Inner projections for two charged anyons with statistics parameter 2/5 in a trap

Two anyons in a plane gain the phase exp(iπα), α = 2/5, on exchange, and their wavefunction vanishes at contact. They have H = ½(p₁² + p₂² + r₁² + r₂²) + V in oscillator units, with V = 0.5/r at distance r. E is the second level with relative angular momentum −2 + α and an unexcited centre of mass.

Bounds are rounded outwards (lower ones down, upper ones up). Gaps come from the printed numbers.

Write the state as f(r) times the free r^(8/5) exp(−r²/4). On f, H = 18/5 + K + V, and means ⟨…⟩ have the weight r^(21/5) exp(−r²/2). Here Krᵏ = k rᵏ − k(k + 16/5) rᵏ⁻², so Kr = −(21/5)/r + r and Kr² = −52/5 + 2r². Its levels are 0, 2, 4, 6, … ⟨Krᵏ⟩ = 0 and ⟨r⟩ = μ = √2 Γ(31/10)/Γ(13/5) ≈ 2.173930 give ⟨r⁻¹⟩ = (5/21)μ, ⟨r²⟩ = 26/5, ⟨r³⟩ = (31/5)μ, ⟨r⁴⟩ = 936/25 and ⟨r⁵⟩ = (1271/25)μ.

Schwarz's inequality gives V ≥ |g⟩⟨g|/⟨g²/V⟩ for any g. Choosing g = (K − ε)f makes this weaker repulsion solvable: it lifts as many of K's levels above ε as the quadratic form G = ⟨fg⟩ + ⟨g²/V⟩ has negative directions. Try f = 1 − (5/26)r², with Kf = 2 − (5/13)r² and 1/V = r/0.5:
⟨f²⟩ = ⟨1 − (5/13)r² + (25/676)r⁴⟩ = 1 − 2 + 18/13 = 5/13
⟨rf²⟩ = ⟨r − (5/13)r³ + (25/676)r⁵⟩ = μ − (31/13)μ + (1271/676)μ = (335/676)μ.
So G ≈ 2.1546(ε − 2)² − 0.38462(ε − 2), negative from 2.000 to 2.179. Hence E − 18/5 ≥ 2.178.

At ε = 2.227, one of two levels must be lifted:
f = 1 + 0.227r − 0.282r²
g = −0.9534/r + 0.7058 − 0.278529r + 0.064014r²
⟨fg⟩ ≈ ⟨−0.9534/r + 0.4893782 + 0.1505464r − 0.19824768r² + 0.093076356r³ − 0.018051948r⁴⟩ ≈ −0.12906
⟨g²/V⟩ ≈ ⟨1.8179431/r − 2.6916389 + 2.0585055r − 1.0304669r² + 0.33588113r³ − 0.071319022r⁴ + 0.0081955844r⁵⟩ ≈ 0.12870.
G ≈ −0.00036 < 0, so E − 18/5 ≥ 2.227. Bazley's projection on 2, 3, 4, 8 and 16 of K's eigenfunctions gives 2.194, 2.216, 2.2236, 2.2297 and 2.23115.

Building f from the first n of 1, r, r², …, with Rayleigh–Ritz in the same, encloses E − 18/5. Gaps are relative to V's shift of this level, about 0.232.
n | lower | upper | gap | time
3 | 2.2277 | 2.2319 | 1.8% | 9 ms
4 | 2.231542 | 2.231591 | 0.021% | 10 ms
6 | 2.231588563 | 2.231588619 | 2.4×10⁻⁵% | 20 ms
So 5.831588563 ≤ E ≤ 5.831588619.